The occupation of 5π in BBr from density matrices under an energy cap

BBr has a bond of 1.90 Å, with z pointing from B to Br. Ĥ is the Coulomb Hamiltonian of 10 electrons (30 more are frozen) in 8 orbitals: 8σ² 9σ² 4π⁴ 10σ² of Hartree–Fock (RHF) in cc-pVTZ, and the 3 virtual combinations closest to the STO-3G space. Its rounded integrals define a finite-basis problem, not the continuum one. Energies are in mEh, with totals counted from E(RHF) = −2597.089 Eh. The Fock levels are 8σ −1061 (87% on Br), 9σ −624 (61% on Br), 4π −467 (93% on Br), 10σ −375 (81% on B), 5π 156 (93% on B) and 11σ 380 (66% on B). Percentages are uncertified weights of orbitals on atoms and, below, of vectors in excitations i → a of the RHF determinant (only the largest are listed).

ψ is the lowest of 328 ¹A₁ states (in C₂v), and A is the occupation of 5π, the number of electrons in that shell. Operators are projected on these states. Enclose ⟨A⟩ in ψ by semidefinite programs over the 352 elements of the one- and two-electron density matrices, given the electron number N, the spin S and an upper bound U on the energy. Bounds are rounded outwards. Widths are taken from the printed bounds; other table entries, intermediate steps and diagnostics use unrounded values.

The one-electron matrix of A has the rounded eigenvalues 0 (×6), 1 (×2). Filling the unrounded ones from either end with 5 pairs gives A₋ = 0 ≤ A ≤ A₊ = 4. Every state has ⟨O†O⟩ ≥ 0 for O ~ aa (D), a†a† (Q) and a†a (G), and ⟨O†O + OO†⟩ ≥ 0 for aaa (T1) and a†aa (T2). For O ~ a†a that keep its spin and spatial symmetry, the eigenstate ψ also obeys 8 Brillouin equations ⟨[Ĥ, O]⟩ = 0 (B) and, being the lowest, stability, ⟨[O†, [Ĥ, O]]⟩ ≥ 0 (St). So ⟨A⟩ lies between the extremes of A over all density matrices that pass these tests and have ⟨Ĥ⟩ ≤ U; no gap is needed. With U = −50.63, from full CI, verified dual solutions give these intervals, whose widths are in units of 0.105, the distance from RHF's 0 to the uncertified true 0.105:
conditions | largest block | seconds | energy ≥ | ⟨A⟩ | width
D and occupations ≤ 2 | 16 | 0.37 | −3606 | [A₋, A₊] | 38
DQ | 16 | 0.64 | −159 | [0.00, 1.51] | 14
DQG | 24 | 1.3 | −53.9 | [0.06, 0.21] | 1.4
DQG + B | 24 | 1.2 | −53.9 | [0.06, 0.21] | 1.4
DQG + T1 + T2 | 160 | 33 | −50.716 | [0.094, 0.116] | 0.21
DQG + T1 + T2 + B | 160 | 35 | −50.716 | [0.095, 0.116] | 0.20

B removes under 3% of the DQG width. It cannot raise the energy bound, since the relaxed set is closed under orbital rotations. T1 and T2 take the distance from that bound to U from 3.27 to 0.086, for which a square-root law predicts a width of 0.15×√(0.086/3.27) ≈ 0.024; it is 0.022. Keeping occupations between 0 and 2, DQG + B gives [0.04, 0.28] without D, [0.02, 0.38] without Q and [0.00, 1.50] without G.

On states of this N and S, with the squares O†O sorted by O's spin, the DQG certificates read, with rounded multipliers, A − 0.06 ⪰ 0.00763(U − Ĥ) + squares, whose mean in ψ includes 57% from singlet Q, 15% from singlet G and 13% from triplet G; and 0.21 − A ⪰ 0.0139(U − Ĥ) + squares, whose mean in ψ includes 34% from singlet Q, 31% from singlet G and 16% from singlet D. DQG's extreme one-electron density matrices (uncertified) differ most in:
element | of A | at the minimum | in ψ | at the maximum
10σ | 0 | 1.957 | 1.927 | 1.855
5π (one orbital) | 1 | 0.031 | 0.052 | 0.101
9σ–10σ | 0 | 0.012 | 0.029 | 0.054
4π–5π | 0 | 0.031 | 0.043 | 0.059
The minimum has |⟨[Ĥ, O]⟩| = 8.1 for the rotation of 4π into 5π, and a violated doublet T2 condition, led by a†(9σ) a(10σ) a(9σ). The maximum has |⟨[Ĥ, O]⟩| = 8.5 for the rotation of 4π into 5π, and a violated doublet T2 condition, led by a†(10σ) a(9σ) a(5π).

Looser caps give these intervals, beside the extremes over genuine states under the same cap:
cap U | all ¹A₁ states (uncertified) | DQG | DQG + B | DQG + B + St
none | – | [A₋, A₊] | [A₋, A₊] | [A₋, A₊]
0 (RHF) | [0.00, 0.51] | [A₋, 0.58] | [A₋, 0.58] | [A₋, 0.58]
−48.0 (CISD) | [0.06, 0.17] | [0.04, 0.24] | [0.04, 0.24] | [0.04, 0.24]
−50.63 (full CI) | [0.1007, 0.1085] | [0.06, 0.21] | [0.06, 0.21] | [0.06, 0.21]